A bulk exciton with Rashba coupling in both bands

In effective atomic units, H = ½p² + ½(σ_xp_y − σ_yp_x) − 0.1(τ_xp_y − τ_yp_x) − 1/r describes the relative motion at zero total momentum, with Pauli matrices σ and τ for the two carriers and no exchange. Enclose E, the lowest level with J_z = L_z + (σ_z + τ_z)/2 = 0, odd parity under x → −x combined with σ_xτ_x and even parity in z, in the 3D continuum.

Bounds are rounded outwards (lower ones down, upper ones up), and each ε up to which W ≥ 0 is proved is rounded down. Gaps and percentages come from the printed numbers.

The mirror parity makes the two helicities opposite, so the couplings subtract. Without the attraction, H₀ has in this sector the lowest band ½p² − √((0.6p_y)² + (0.6p_x)²). Its minimum is at |p| = 0.6, where the energy is E₀ = −0.6²/2 = −0.18. Below, a label (m, spin) stands for its normalized projection on the mirror sector, so that m = 0 with ↑↓ has the spinor (|↑↓⟩ − |↓↑⟩)/√2.

Absorbing the coupling into a matrix gauge field costs at most (0.36 + 0.36)/2, so the diamagnetic inequality gives E ≥ −0.5 − 0.36 = −0.86. Giving 0.31p² to the attraction puts its lowest level in this sector, n = 1, at −0.5/0.62. Then the band of H₀ − 0.31p² starts at −0.6²/0.76 = −9/19. Together, E ≥ −1.2802. From above, the trial function e^(−λr) with nℓ, m, spin = 1s, 0, ↑↓ has ⟨H⟩ = 0.5λ² − λ, and λ = 1 gives E ≤ −0.5.

To prove E ≥ ε, show that H − ε has no negative eigenvalue. For a share t of the kinetic energy, write H − ε = [t(p² + λ²)/2 − 1/r] + W. The bracket is diagonal in the Sturmians, which are Coulomb functions with the common exponent λ and ⟨1/r⟩ = 1. Its entries are tλn − 1, with n = radial nodes + ℓ + 1, so only the first few are negative. If W ≥ 0, then W ≥ WP(PWP)⁻¹PW for any projector P (Aronszajn), and with P on a few Sturmians that leaves a finite matrix. For one function φ, with w = ⟨s, Wφ⟩ on each Sturmian s, the determinant changes sign, so that one negative eigenvalue is lifted, if ⟨φ, Wφ⟩ + Σw²/(tλn − 1) < 0. Sturmians left out of a table have w = 0.

Take t = 0.57, λ = 1.3 and ε = −0.91. Then the band of H₀ − 0.285p² starts at −0.6²/0.86 = −18/43. That is at least ε + tλ²/2 = −0.42835, so W ≥ 0. For the single Sturmian φ with nℓ, m, spin = 1s, 0, ↑↓,
  Wφ = [0.559/r + 0.065 + ½(σ_xp_y − σ_yp_x) − 0.1(τ_xp_y − τ_yp_x)]φ.
The table has each operator's element between s and φ at λ = 1. By scaling, w is their sum with the weights 0.065/1.3 = 0.05, 0.5 and −0.1, plus 0.559 for s = φ.
s (nℓ, m, spin) | overlap | σ_xp_y − σ_yp_x | τ_xp_y − τ_yp_x | w | tλn − 1 | w²/(tλn − 1)
1s, 0, ↑↓ | 1 | 0 | 0 | 0.6090 | −0.259 | −1.432
2s, 0, ↑↓ | −√2/2 | 0 | 0 | −0.03536 | 0.482 | 0.0026
2p, 1, ↓↓ | 0 | −1 | 1 | −0.6000 | 0.482 | 0.7469
The last column and ⟨φ, Wφ⟩ = 0.6090 add up to −0.074 < 0. That lifts the bracket's only negative entry, so E ≥ −0.91.

A mixture φ = Σ c·s does better, at t = 0.5, λ = 1.3 and ε = −0.801. Then the band of H₀ − 0.25p² starts at −0.6²/1 = −0.36. That covers ε + tλ²/2 = −0.3785. With ⟨X⟩ for ⟨s, Xφ⟩ at λ = 1.3,
  w = ⟨s, Wφ⟩ = 0.65·n·c − 0.044⟨1⟩ + 0.5⟨σ_xp_y − σ_yp_x⟩ − 0.1⟨τ_xp_y − τ_yp_x⟩.
s (nℓ, m, spin) | c | ⟨1⟩ | ⟨σ_xp_y − σ_yp_x⟩ | ⟨τ_xp_y − τ_yp_x⟩ | w | tλn − 1 | w²/(tλn − 1)
1s, 0, ↑↓ | 20 | 15.38 | −8.000 | 8.000 | 7.523 | −0.35 | −161.7
2s, 0, ↑↓ | 0 | −9.936 | 0 | 0 | 0.4372 | 0.3 | 0.64
2p, 1, ↓↓ | 8 | 12.308 | −21.394 | 21.394 | −2.978 | 0.3 | 29.56
3s, 0, ↑↓ | −1 | −2.3077 | 4.6188 | −4.6188 | 0.9228 | 0.95 | 0.90
3p, 1, ↓↓ | 0 | −6.154 | 0 | 0 | 0.2708 | 0.95 | 0.077
3d, 0, ↑↓ | 1 | 2.308 | −6.532 | 6.532 | −2.071 | 0.95 | 4.515
4s, 0, ↑↓ | 0 | 1.3323 | 0 | 0 | −0.05862 | 1.6 | 0.0021
4p, 1, ↓↓ | 0 | 0 | 2.084 | −2.084 | 1.250 | 1.6 | 0.98
4d, 0, ↑↓ | 0 | −0.9421 | 0 | 0 | 0.04145 | 1.6 | 0.0011
4f, 1, ↓↓ | 0 | 0 | −1.897 | 1.897 | −1.138 | 1.6 | 0.81
Here Σ cw = 123.6 and the last column sums to −124.2. Their total is negative, so E ≥ −0.801.

Now P takes all Sturmians with n ≤ N. The upper bound is Rayleigh–Ritz's in the same shells, with its own λ, and both are checked in interval arithmetic.
N | functions | λ | t | lower | upper | gap/binding | seconds, given λ
1 | 1 | 1.3 | 0.57 | −0.91 | −0.50 | 0.67 | 0.008
2 | 3 | 1.3 | 0.51 | −0.811 | −0.771 | 0.065 | 0.008
3 | 6 | 1.3 | 0.509 | −0.7977 | −0.7927 | 0.0081 | 0.01
5 | 15 | 1.3 | 0.508 | −0.796324 | −0.796279 | 7.3e-5 | 0.01
7 | 28 | 1.3 | 0.508 | −0.79631218 | −0.79631187 | 5.0e-7 | 0.01
The binding energy obeys 0.61631187 ≤ E₀ − E ≤ 0.61631218, and relative gaps use its lower end. The earlier lower bounds fall short of the best upper one by 10% (diamagnetic inequality), 79% (shared kinetic energy), 18% (one-function projection) and 0.76% (mixture).

Perturbation theory from −1/2 adds −0.36 (ℓ = 1) at second order. Its total, −0.8600, is below the best lower bound by 10% of the binding energy.

Keeping only the lowest angular momenta, at N = 5 and the same λ, with t searched afresh:
max ℓ | its weight in ψ at N = 7 (uncertified) | lower | upper
0 | 0.7115 | −0.893 | −0.49
1 | 0.2695 | −0.808 | −0.779
2 | 0.0168 | −0.79731 | −0.7941
3 | 0.0021 | −0.796392 | −0.79614

At N = 5 and λ = 1.3, a small t leaves more Sturmians with tλn < 1, and a large t makes W ≥ 0 fail sooner:
t | 1/(tλ) | W ≥ 0 is proved up to ε = | lower
0.05 | 15.4 | −0.2318 | none found
0.1 | 7.69 | −0.2845 | none found
0.3 | 2.56 | −0.5107 | −0.796397
0.508 | 1.51 | −0.7952 | −0.796324
0.75 | 1.03 | −1.3538 | −1.354

The best Ritz function's moments (uncertified), with the first trial's in brackets, are ⟨1/r⟩ ≈ 1.07 (1.00), ⟨r⟩ ≈ 1.38 (1.50), ⟨σ_xp_y − σ_yp_x⟩ ≈ −0.874 (0), ⟨τ_xp_y − τ_yp_x⟩ ≈ 0.874 (0) and ⟨σ·τ⟩ ≈ −1.91 (−3.00).

Other levels, bounded the same way:
sector | level | lower | upper | level − E ≥ | ≤
J_z = 0, even mirror parity, even in z | 1 | −0.64281 | −0.64280 | 0.15350 | 0.15352
J_z = 1, even in z | 1 | −0.73430 | −0.73424 | 0.06201 | 0.06208
J_z = 2, even in z | 1 | −0.40971 | −0.40970 | 0.38660 | 0.38662

Varying a factor on the coupling:
factor | E₀ | binding at least | at most
0.3 | −0.0162 | 0.51524 | 0.51526
0.7 | −0.0882 | 0.56793 | 0.56794
1 | −0.18 | 0.61631 | 0.61632
1.4 | −0.3528 | 0.68154 | 0.68155